Order of two Bloch levels at M in a tetragonal lattice with space group P4₂/nbc

A particle in the infinite continuum has H = −∇² + V, with

V = C₁ − 0.3 C₂ − 0.5 C₃
C₁ = sin x sin y
C₂ = cos 2x cos z − cos 2y cos z
C₃ = sin 2x cos y sin 2z − cos x sin 2y sin 2z

The coordinates are the phases bᵢ·r of the cell's reciprocal basis, so ∇² = ∂x² + ∂y² + 0.25∂z², with energies in units of ħ²b₁²/2m. Reciprocal vectors G = (h, j, l) have integer entries, and |G|² = h² + j² + 0.25l².

At Bloch vector k = (1/2, 1/2, 0), sector A is even under (x, y, z) → (y, −x + π, z + π) and (y, x, −z + π). Sector B is even under (−y, −x, z + π) and (x, −y + π, −z). Bound their lowest levels, E_A and E_B, and Δ = E_B − E_A.

Bounds are rounded outwards (lower ones down, upper ones up), and each term in a sum's upper bound is rounded up. Percentages, and bounds on Δ for this V, come from the printed numbers.

Term by term V ≥ −(1×1 + 0.3×2 + 0.5×2) = −2.6, and subdividing the cell proves V ≥ v = −1.29.

Sector A has symmetrized waves of kinetic energy 0.5, 0.75, 1.5, …, of which eight are needed.

function | kinetic energy t | mean square
f₁ = sin(x/2 + y/2) + cos(x/2 − y/2) | 0.5 | 1
f₂ = cos(3x/2 + y/2) − sin(3x/2 − y/2) + cos(x/2 + 3y/2) + sin(x/2 − 3y/2) | 2.5 | 2
f₃ = [cos(3x/2 + y/2) − sin(3x/2 − y/2) − cos(x/2 + 3y/2) − sin(x/2 − 3y/2)] cos z | 2.75 | 1
f₄ = [cos(3x/2 + y/2) + sin(3x/2 − y/2) − cos(x/2 + 3y/2) + sin(x/2 − 3y/2)] sin 2z | 3.5 | 1
f₅ = sin(3x/2 + 3y/2) − cos(3x/2 − 3y/2) | 4.5 | 1
f₆ = [sin(5x/2 + y/2) + cos(5x/2 − y/2) − sin(x/2 + 5y/2) − cos(x/2 − 5y/2)] cos z | 6.75 | 1
f₇ = [sin(5x/2 + y/2) − cos(5x/2 − y/2) − sin(x/2 + 5y/2) + cos(x/2 − 5y/2)] sin 2z | 7.5 | 1
f₈ = [cos(5x/2 + 3y/2) − sin(5x/2 − 3y/2) − cos(3x/2 + 5y/2) − sin(3x/2 − 5y/2)] sin 2z | 9.5 | 1

C₁f₁ = (1/4) f₁ − (1/4) f₂ − (1/4) f₅
C₂f₁ = (1/2) f₃ + (1/2) f₆
C₃f₁ = (1/4) f₄ + (1/4) f₇ − (1/4) f₈
Vf₁ = 0.25 f₁ − 0.25 f₂ − 0.15 f₃ − 0.125 f₄ − 0.25 f₅ − 0.15 f₆ − 0.125 f₇ + 0.125 f₈

So f₁ has energy θ = 0.5 + 0.25 = 0.75, and squared couplings (after normalization) w₂ = 0.25²×2 = 0.125, w₃ = 0.15² = 0.0225, w₄ = 0.125² = 0.015625, w₅ = 0.25² = 0.0625, w₆ = 0.15² = 0.0225, w₇ = 0.125² = 0.015625 and w₈ = 0.125² = 0.015625. W = V − v is nonnegative with mean 1.54 in f₁, so Cauchy–Schwarz gives W ≥ |Wf₁⟩⟨Wf₁|/⟨f₁, Wf₁⟩ (Aronszajn). This rank-one term lifts the lowest level of −∇² + v from −0.79 to at least E, for any E between that and the next level, −0.54, at which Σ w/(t + v − E) ≤ 1.54²/(E + 0.79) − 1.54. At E = −0.55 the left side is 0.125/1.76 + 0.0225/2.01 + 0.015625/2.76 + 0.0625/3.76 + 0.0225/6.01 + 0.015625/6.76 + 0.015625/8.76 ≤ 0.072 + 0.012 + 0.006 + 0.017 + 0.004 + 0.003 + 0.002 = 0.116 and the right is at least 8.341, so E_A ≥ −0.55. V averages 0.25 in f₂, so f₁ + u f₂ has energy (0.75 − u + 5.5 u²)/(1 + 2 u²), and u = 0.12 gives E_A ≤ 0.69.

Sector B starts at t = 0.5, 1.5, 1.5, …, of which nine are needed.

function | t | mean square
g₁ = cos(x/2 + y/2) − sin(x/2 − y/2) | 0.5 | 1
g₂ = sin(3x/2 + y/2) + cos(3x/2 − y/2) − sin(x/2 + 3y/2) + cos(x/2 − 3y/2) | 2.5 | 2
g₃ = [sin(3x/2 + y/2) + cos(3x/2 − y/2) + sin(x/2 + 3y/2) − cos(x/2 − 3y/2)] cos z | 2.75 | 1
g₄ = [sin(3x/2 + y/2) − cos(3x/2 − y/2) − sin(x/2 + 3y/2) − cos(x/2 − 3y/2)] sin 2z | 3.5 | 1
g₅ = cos(3x/2 + 3y/2) + sin(3x/2 − 3y/2) | 4.5 | 1
g₆ = cos(3x/2 + 3y/2) sin 2z − sin(3x/2 − 3y/2) sin 2z | 5.5 | 1/2
g₇ = [cos(5x/2 + y/2) − sin(5x/2 − y/2) − cos(x/2 + 5y/2) + sin(x/2 − 5y/2)] cos z | 6.75 | 1
g₈ = [cos(5x/2 + y/2) + sin(5x/2 − y/2) + cos(x/2 + 5y/2) + sin(x/2 − 5y/2)] sin 2z | 7.5 | 1
g₉ = [sin(5x/2 + 3y/2) + cos(5x/2 − 3y/2) − sin(3x/2 + 5y/2) + cos(3x/2 − 5y/2)] sin 2z | 9.5 | 1

C₁g₁ = −(1/4) g₁ + (1/4) g₂ − (1/4) g₅
C₂g₁ = (1/2) g₃ + (1/2) g₇
C₃g₁ = (1/4) g₄ − (1/2) g₆ + (1/4) g₈ + (1/4) g₉
Vg₁ = −0.25 g₁ + 0.25 g₂ − 0.15 g₃ − 0.125 g₄ − 0.25 g₅ + 0.25 g₆ − 0.15 g₇ − 0.125 g₈ − 0.125 g₉

Here θ = 0.5 − 0.25 = 0.25, and w₂ = 0.25²×2 = 0.125, w₃ = 0.15² = 0.0225, w₄ = 0.125² = 0.015625, w₅ = 0.25² = 0.0625, w₆ = 0.25²/2 = 0.03125, w₇ = 0.15² = 0.0225, w₈ = 0.125² = 0.015625 and w₉ = 0.125² = 0.015625. Now W has mean 1.04, and E = 0.09 lies between −0.79 and 0.21. The sum is 0.125/1.12 + 0.0225/1.37 + 0.015625/2.12 + 0.0625/3.12 + 0.03125/4.12 + 0.0225/5.37 + 0.015625/6.12 + 0.015625/8.12 ≤ 0.112 + 0.017 + 0.008 + 0.021 + 0.008 + 0.005 + 0.003 + 0.002 = 0.176, against 1.04²/0.88 − 1.04 ≥ 0.189, so E_B ≥ 0.09. V averages −0.25 in g₂, so g₁ + u g₂ has energy (0.25 + u + 4.5 u²)/(1 + 2 u²), and u = −0.12 gives E_B ≤ 0.19.

So far −0.6 ≤ Δ ≤ 0.74, which leaves the order open. Now let P project on a sector's n functions of least kinetic energy, listed above or not. Ritz's upper bound ignores the rest. Schur's lower bound keeps the couplings to them, but lowers V to −1.29 among them. Aronszajn's lowers W = V + 1.29 ≥ 0 to WP(PWP)⁻¹PW, and also bounds the second level, which Temple's inequality needs.

sector | n | Ritz (upper) | Schur | Aronszajn | Temple | (upper − best lower)/splitting | time
A | 1 | 0.75 | −0.55 | −0.55 | no bound | 264% | 3 ms
A | 3 | 0.75 | 0.50 | 0.53 | −5.85 | 45% | 3 ms
A | 7 | 0.677 | 0.626 | 0.628 | −0.028 | 10% | 4 ms
A | 18 | 0.650 | 0.639 | 0.639 | 0.401 | 2.2% | 6 ms
A | 40 | 0.64143 | 0.64124 | 0.64125 | 0.63278 | 0.037% | 9 ms
A | 91 | 0.641278 | 0.641262 | 0.641263 | 0.640263 | 0.0030% | 26 ms
A | 205 | 0.64126377 | 0.64126375 | 0.64126375 | 0.64126241 | 4.1×10⁻⁶% | 0.1 s
B | 1 | 0.25 | 0.07 | 0.10 | no bound | 30% | 3 ms
B | 3 | 0.25 | 0.07 | 0.10 | −0.14 | 30% | 3 ms
B | 8 | 0.177 | 0.140 | 0.142 | 0.017 | 7.1% | 4 ms
B | 18 | 0.1574 | 0.1471 | 0.1474 | 0.0902 | 2.0% | 6 ms
B | 41 | 0.14903 | 0.14879 | 0.14880 | 0.14606 | 0.047% | 10 ms
B | 91 | 0.1488209 | 0.1488169 | 0.1488169 | 0.1487353 | 0.00081% | 27 ms

Hence −0.49244687 ≤ Δ ≤ −0.49244285, and B is lower. Among all the levels at this k (uncertified), E_A is shared by bands 7 and 8 and E_B is shared by bands 1 and 2.

First-order perturbation theory gives Δ = −0.5. Second order gives 0.75 − 0.125/2 − 0.0225/2.25 − 0.015625/3 − 0.0625/4 − 0.0225/6.25 − 0.015625/7 − 0.015625/9 ≈ 0.6491 for A, which is provably too high, by about 1.6% of |Δ|. For B it gives 0.25 − 0.125/2 − 0.0225/2.25 − 0.015625/3 − 0.0625/4 − 0.03125/5 − 0.0225/6.25 − 0.015625/7 − 0.015625/9 ≈ 0.1428, which is provably too low, by about 1.2% of |Δ|.

By Hellmann–Feynman, ⟨C⟩ is a level's slope in that term's amplitude. The means in the converged states are uncertified, and the last column is proved.

term | mean in f₁ | in state A | in g₁ | in state B | Δ without the term
C₁ | 1/4 | 0.09 | −1/4 | −0.39 | [−0.00611, −0.00610]
C₂ | 0 | 0.11 | 0 | 0.07 | [−0.498, −0.497]
C₃ | 0 | 0.06 | 0 | 0.06 | [−0.493, −0.492]